Ising model on the square-octagon lattice, with J₁, J₂, J₃, J₄, J₆ and h

The infinite square-octagon lattice consists of the integer points (x, y) with exactly one coordinate divisible by 3, with metric R² = x² + y². Each site has a spin σ = ±1, and H = Σ J σᵢσⱼ − Σ h σᵢ, counting each pair once, with couplings labelled by symmetry class.

class | R² | example | pairs per site
1 | 1 | (1,0) to (2,0) | 1/2
2 | 2 | (1,0) to (0,1) | 1
3 | 4 | (−1,0) to (1,0) | 1/2
4 | 5 | (2,0) to (0,1) | 2
6 | 9 | (−2,0) to (1,0) | 1

Bound the ground-state energy per site, E₀, for (J₁, J₂, J₃, J₄, J₆, h) = (3, 1, 1, 1, 1, 10), (4, −2, 1, −1, 1, 2), (4, 1, 1, 1, 1, 7), (5, 2, 1, 2, 1, 15), (3, 1, −1, 1, 1, 9) and (−8, 5, −7, 3, 7, 17).

With spatial averages M = ⟨σ⟩ and C = ⟨σᵢσⱼ⟩, the energy per site is E = (1/2)J₁C₁ + J₂C₂ + (1/2)J₃C₃ + 2J₄C₄ + J₆C₆ − hM. An inequality that holds in every state of a small cluster can be averaged over all the cluster's symmetry images. That makes it a linear constraint on these moments in any configuration, periodic or not. Below, a, b, c, … are the values on a cluster's sites, in order, and brackets give the classes of their pairs. Each step adds a constraint that the last optimum violates, and minimizes E again. The steps were picked from a wider search, with the final certificate known.

For (3, 1, 1, 1, 1, 10), E = −10M + (3/2)C₁ + C₂ + (1/2)C₃ + 2C₄ + C₆. Term by term, E ≥ −16 at the moments (M, C₁, C₂, C₃, C₄, C₆) = (1, −1, −1, −1, −1, −1).
On the pair a (2,0), b (0,1) [in class 4], L₁ = ⟨(1−a)(1−b)⟩ = 1 − 2M + C₄ ≥ 0. It was −2 at the last optimum; now linear programming gives E ≥ −12 at (1, −1, −1, −1, 1, −1).
On (1,0), (2,0) [in class 1], L₂ = ⟨(1−a)(1−b)⟩ = 1 − 2M + C₁ ≥ 0. It was −2; now E ≥ −9 at (1, 1, −1, −1, 1, −1).
On (−2,0), (1,0) [in class 6], L₃ = ⟨(1−a)(1−b)⟩ = 1 − 2M + C₆ ≥ 0. It was −2; now E ≥ −7 at (1, 1, −1, −1, 1, 1).
On (−1,0), (1,0) [in class 3], L₄ = ⟨(1−a)(1−b)⟩ = 1 − 2M + C₃ ≥ 0. It was −2; now E ≥ −6 at (1, 1, −1, 1, 1, 1).
On (1,0), (0,1) [in class 2], L₅ = ⟨(1−a)(1−b)⟩ = 1 − 2M + C₂ ≥ 0. It was −2, but (0, −1, −1, −1, −1, −1) still reaches −6.
On the right triangle a (−1,0), b (1,0), c (0,1) [ac, bc in class 2; ab in 3], ⟨(a+b+c)²⟩ = 3 + 4C₂ + 2C₃ ≥ 1, as the sum is odd, so L₆ = 1 + 2C₂ + C₃ ≥ 0. It was −2; now E ≥ −16/3 at (1/3, −1/3, −1/3, −1/3, −1/3, −1/3).
On a (0,−1), b (1,0), c (2,0), d (0,1) [bc in 1; ab, bd in 2; ad in 3; ac, cd in 4], ⟨(a+b+c+d−1)²⟩ = 5 − 8M + 2C₁ + 4C₂ + 2C₃ + 4C₄ ≥ 1, so L₇ = 2 − 4M + C₁ + 2C₂ + C₃ + 2C₄ ≥ 0. It was −4/3; now E ≥ −5 at (1/2, 0, 0, 0, 0, 0).
On a (0,−1), b (−1,0), c (1,0), d (2,0), e (0,1) [cd in 1; ab, ac, be, ce in 2; ae, bc in 3; ad, de in 4; bd in 6], ⟨(a+b+c+d+e−2)²⟩ = 9 − 20M + 2C₁ + 8C₂ + 4C₃ + 4C₄ + 2C₆ ≥ 1, so L₈ = 4 − 10M + C₁ + 4C₂ + 2C₃ + 2C₄ + C₆ ≥ 0. It was −1; now E ≥ −24/5 at (3/5, 1/5, 1/5, 1/5, 1/5, 1/5).
The certificate is E + 24/5 = (8/5)L₁ + (13/10)L₂ + (4/5)L₃ + (1/10)L₄ + (1/5)L₅ + (1/5)L₈, in which no term is negative. From above, a search of periodic cells suggests σ = −1 only at (4,0), (0,1), (2,3), (0,5), with periods (6,−3), (3,6) (20-site cell). Per cell 4 of 10, 8 of 20, 4 of 10, 16 of 40 and 8 of 20 pairs are antiparallel, which matches the optimum, so E₀ = −24/5.
Relative to the ordering energy (a uniformly random configuration’s energy minus this one’s), 24/5, the gap went 233%, 150%, 88%, 46%, 25%, 25%, 11%, 4.2%, 0, and dropping one constraint reopens it to 67% (L₁), 46% (L₂), 25% (L₃), 4.2% (L₄), 4.2% (L₅) or 4.2% (L₈). For general couplings the multipliers are (6J₄ + h − J₁ − 2J₂ − J₃ − 2J₆)/5 on L₁, (4J₁ − 2J₂ − J₃ − 4J₄ − 2J₆ + h)/10 on L₂, (8J₆ + h − J₁ − 2J₂ − J₃ − 4J₄)/10 on L₃, (3J₃ + 2h − 2J₁ − 4J₂ − 8J₄ − 4J₆)/10 on L₄, (J₂ + 2h − 2J₁ − 2J₃ − 8J₄ − 4J₆)/5 on L₅ and (J₁ + 2J₂ + J₃ + 4J₄ + 2J₆ − h)/10 on L₈. Varying h alone, the proof holds for 19/2 ≤ h ≤ 12. Below 19/2 the structure is beaten by σ = −1 only where x − y ≡ 1, 5 mod 9 (12-site cell), with moments (1/3, −1/3, 1/3, −1/3, −1/3, −1/3). Above 12 it is beaten by σ = +1 everywhere, with moments (1, 1, 1, 1, 1, 1).

For (4, −2, 1, −1, 1, 2), E = −2M + 2C₁ − 2C₂ + (1/2)C₃ − 2C₄ + C₆. With L₁ to L₈, E ≥ −15/2 at (0, −1, 1, −1, 1, −1).
On (1,0), (2,0), (0,1) [ab in 1; ac in 2; bc in 4], (a+b−c)² ≥ 1 gives L₉ = 1 + C₁ − C₂ − C₄ ≥ 0. It was −2; now E ≥ −7/2 at (0, −1, 1, −1, −1, −1).
On the sites of L₆, (a+b−c)² ≥ 1 gives L₁₀ = 1 − 2C₂ + C₃ ≥ 0. It was −2, but (0, −1, 0, −1, 0, −1) still reaches −7/2.
On (−1,0), (1,0), (2,0) [bc in 1; ab in 3; ac in 6], (a+b+c)² ≥ 1 gives L₁₁ = 1 + C₁ + C₃ + C₆ ≥ 0. It was −2; now E ≥ −33/10 at (1/5, 1/5, 1/5, −3/5, 1, −3/5).
On (−1,0), (1,0), (0,2) [ab in 3; ac, bc in 4], (a+b−c)² ≥ 1 gives L₁₂ = 1 + C₃ − 2C₄ ≥ 0. It was −8/5; now E ≥ −19/6 at (1/3, −1/3, 1/3, −1/3, 1/3, −1/3).
On a (−1,0), b (1,0), c (2,0), d (0,1) [bc in 1; ad, bd in 2; ab in 3; cd in 4; ac in 6], ⟨(a+b+c−d−1)²⟩ = 5 − 4M + 2C₁ − 4C₂ + 2C₃ − 2C₄ + 2C₆ ≥ 1, so L₁₃ = 2 − 2M + C₁ − 2C₂ + C₃ − C₄ + C₆ ≥ 0. It was −2/3; now E ≥ −3 at (1/4, −1/2, 0, 0, 1/2, −1/2).
On the sites of L₈, ⟨(b+c+2d−a−e−1)²⟩ = 9 − 4M + 4C₁ − 8C₂ + 4C₃ − 8C₄ + 4C₆ ≥ 1, so L₁₄ = 2 − M + C₁ − 2C₂ + C₃ − 2C₄ + C₆ ≥ 0. It was −1/4; now E ≥ −29/10 at (1/5, −3/5, 1/5, 1/5, 1/5, −3/5).
The certificate is E + 29/10 = (3/10)L₂ + (1/2)L₃ + (6/5)L₉ + (1/10)L₁₁ + (2/5)L₁₄. Take σ = −1 only at (1,−3), (0,−1), (−1,0), (1,0), (5,0), (0,1), (3,1), (0,5), with periods (6,−3), (3,6) (20-site cell). Per cell 8 of 10, 8 of 20, 4 of 10, 16 of 40 and 16 of 20 pairs are antiparallel, which matches the optimum, so E₀ = −29/10.
Relative to the ordering energy, 29/10, the gap went 159%, 21%, 21%, 14%, 9.2%, 3.4%, 0, and dropping one constraint reopens it to 4.0% (L₂), 9.2% (L₃), 21% (L₉), 3.4% (L₁₁) or 3.4% (L₁₄). The simpler choice of σ = −1 only at (0,−1), (−1,0), (1,0), (0,1), (3,1), (−1,3), with periods (6,0), (0,6) (16-site cell) has moments (1/4, −1/2, 1/2, 1/2, 0, −1/2), so the certificate's nonzero terms are L₁₁ = 1/2 and L₁₄ = 1/4, and it lies (1/10)·(1/2) + (2/5)·(1/4) = 3/20 above the lower bound.

For (4, 1, 1, 1, 1, 7), E = −7M + 2C₁ + C₂ + (1/2)C₃ + 2C₄ + C₆. With L₁ to L₁₄, E ≥ −9/2 at (0, −1, 0, 1, −1, −1).
On the sites of L₉, (a+b+c)² ≥ 1 gives L₁₅ = 1 + C₁ + C₂ + C₄ ≥ 0. It was −1; now E ≥ −41/10 at (1/5, −3/5, 1/5, 1/5, −3/5, −3/5).
On the sites of L₈, ⟨(a+b+c+2d+e−1)²⟩ = 9 − 12M + 4C₁ + 8C₂ + 4C₃ + 8C₄ + 4C₆ ≥ 1, so L₁₆ = 2 − 3M + C₁ + 2C₂ + C₃ + 2C₄ + C₆ ≥ 0. It was −2/5; now E ≥ −55/14 at (1/7, −5/7, 3/7, 3/7, −5/7, −5/7).
On a (0,−2), b (3,−2), c (1,0), d (2,0), e (0,1), f (3,1), add these lines, whose means follow the arrows:
  −(a + b) − 2(c + d + e + f) → −10M
  cd → C₁
  ce + df → 2C₂
  ac + bd + cf + de → 4C₄
  ae + bf → 2C₆
  ef − ab → 0, in a further class 6′, with R² = 9
Over 2⁶ states the least sum is −5, so L₁₇ = 5 − 10M + C₁ + 2C₂ + 4C₄ + 2C₆ ≥ 0. It was −4/7; now E ≥ −23/6 at (1/3, −1/3, 1/3, −1/3, −1/3, −1/3).
The certificate is E + 23/6 = (1/3)L₁ + (7/6)L₂ + (1/6)L₇ + (1/3)L₁₁ + (1/3)L₁₇. Take σ = −1 only where x − y ≡ 1, 5 mod 9 (12-site cell). Per cell 4 of 6, 4 of 12, 4 of 6, 16 of 24 and 8 of 12 pairs are antiparallel, which matches the optimum, so E₀ = −23/6.
Relative to the ordering energy, 23/6, the gap went 17%, 7.0%, 2.5%, 0, and dropping one constraint reopens it to 17% (L₂) or 2.5% (L₁₇). Dropping just L₁, L₇ or L₁₁ costs nothing. For general couplings the multipliers are (2J₃ + 2J₄ + h − J₁ − 4J₂ − 2J₆)/3 on L₁, (2J₁ − J₂ − J₃ − 4J₄ − 2J₆ + h)/6 on L₂, (J₃ + h − J₁ − 4J₄)/2 on L₃, (2J₂ + 2J₃ + h − J₁ − 4J₄ − 2J₆)/6 on L₇, (J₁ − 2J₂ + J₃ + 4J₄ + 2J₆ − h)/6 on L₁₁ and (J₁ + J₂ − 2J₃ + 4J₄ + 2J₆ − h)/6 on L₁₇. Varying J₆ alone, the proof holds for 0 ≤ J₆ ≤ 3/2. Below 0 the structure is beaten by σ = −1 only where x ≡ 2 mod 3 (4-site cell), with moments (1/2, 0, 0, 0, 0, 1). Above 3/2 it is beaten by σ = −1 only where x + y ≡ 0 mod 2 (8-site cell), with moments (0, −1, 1, 1, −1, −1).

For (5, 2, 1, 2, 1, 15), E = −15M + (5/2)C₁ + 2C₂ + (1/2)C₃ + 4C₄ + C₆. With L₁ to L₁₇, E ≥ −29/4 at (1/2, 0, 0, 1/2, 0, 0).
The certificate is E + 29/4 = (9/4)L₁ + (31/16)L₂ + (1/8)L₃ + (3/8)L₅ + (1/4)L₈ + (5/16)L₁₇. Take σ = −1 only where 2x + 3y ≡ 0, 2, 10 mod 12 (16-site cell). Per cell 4 of 8, 8 of 16, 2 of 8, 16 of 32 and 8 of 16 pairs are antiparallel, which matches the optimum, so E₀ = −29/4.
Relative to the ordering energy, 29/4, dropping one constraint reopens the gap to 24% (L₁), 24% (L₂), 1.1% (L₃), 2.1% (L₅), 3.4% (L₈) or 5.7% (L₁₇). As C₂ = −L₁ − (1/4)L₂ − (1/2)L₃ + (1/2)L₅ + (1/4)L₁₇, any configuration within ε of E₀ has −4ε ≤ C₂ ≤ (4/3)ε.

For (3, 1, −1, 1, 1, 9), E = −9M + (3/2)C₁ + C₂ − (1/2)C₃ + 2C₄ + C₆. With L₁ to L₁₇, E ≥ −5 at (1/2, 0, 0, 1, 0, 0).
The certificate is E + 5 = L₁ + (5/4)L₂ + (1/2)L₃ + (1/2)L₅ + (1/4)L₁₇ + (1/2)(1 − C₃). Take σ = −1 only where 3x + y ≡ 0 mod 6 (8-site cell). Per cell 2 of 4, 4 of 8, 0 of 4, 8 of 16 and 4 of 8 pairs are antiparallel, which matches the optimum, so E₀ = −5.
Relative to the ordering energy, 5, dropping one constraint reopens the gap to 20% (L₁), 20% (L₂), 10% (L₃), 4.0% (L₅) or 6.7% (L₁₇). The simpler choice of σ = +1 everywhere has moments (1, 1, 1, 1, 1, 1), so the certificate's nonzero term is L₁₇ = 4, and it lies (1/4)·4 = 1 above the lower bound.

For (−8, 5, −7, 3, 7, 17), E = −17M − 4C₁ + 5C₂ − (7/2)C₃ + 6C₄ + 7C₆. With L₁ to L₁₇, E ≥ −45/2 at (0, 1, −1, 1, −1/2, −1).
On the sites of L₁₁, (a−b+c)² ≥ 1 gives L₁₈ = 1 − C₁ − C₃ + C₆ ≥ 0. It was −2; now E ≥ −27/2 at (1/4, 1/2, −1/2, 1/2, −1/2, 0).
On a (0,−1), b (−2,0), c (1,0), d (0,1) [ac, cd in 2; ad in 3; ab, bd in 4; bc in 6], ⟨(a+b+c+d−1)²⟩ = 5 − 8M + 4C₂ + 2C₃ + 4C₄ + 2C₆ ≥ 1, so L₁₉ = 2 − 4M + 2C₂ + C₃ + 2C₄ + C₆ ≥ 0. It was −1/2; now E ≥ −183/14 at (3/7, 3/7, −1/7, 3/7, −1/7, −1/7).
On a cluster of 16 sites, optimized weights (not listed), checked on all 2¹⁶ states, give L₂₀ = 101 − 156M − 19C₁ + 22C₂ − 17C₃ + 64C₄ + 61C₆ ≥ 0. It was −16/7; now E ≥ −339/26 at (5/13, 5/13, −3/13, 7/13, −3/13, −1/13).
The certificate is E + 339/26 = (5/4)L₁ + (189/104)L₅ + (25/52)L₁₇ + (875/208)L₁₈ + (99/104)L₁₉ + (3/208)L₂₀. Take σ = −1 only where 9x + y ≡ 0, 2, 4, 5, 13, 14, 16 mod 18 (24-site cell). Per cell 4 of 12, 16 of 24, 2 of 12, 32 of 48 and 12 of 24 pairs are antiparallel, and the moments are (1/3, 1/3, −1/3, 2/3, −1/3, 0), so −339/26 ≤ E₀ ≤ −13. The gap, (3/208)·(8/3) = 1/26, comes from L₂₀ = 8/3. The search did not close it.
Relative to the ordering energy, 13, the gap went 73%, 3.8%, 0.55%, 0.30%, and dropping one constraint widens it to 6.4% (L₁), 3.8% (L₅), 2.6% (L₁₇), 37% (L₁₈), 3.8% (L₁₉) or 0.55% (L₂₀). The simpler choice of σ = −1 only where x + 3y ≡ 1, 2 mod 6 (8-site cell) has moments (1/2, 1, 0, 0, 0, 0), so the certificate's nonzero terms are L₁₇ = 1 and L₂₀ = 4, and it lies (25/52)·1 + (3/208)·4 = 7/13 above the lower bound.

The searches whose results were kept took 1 s.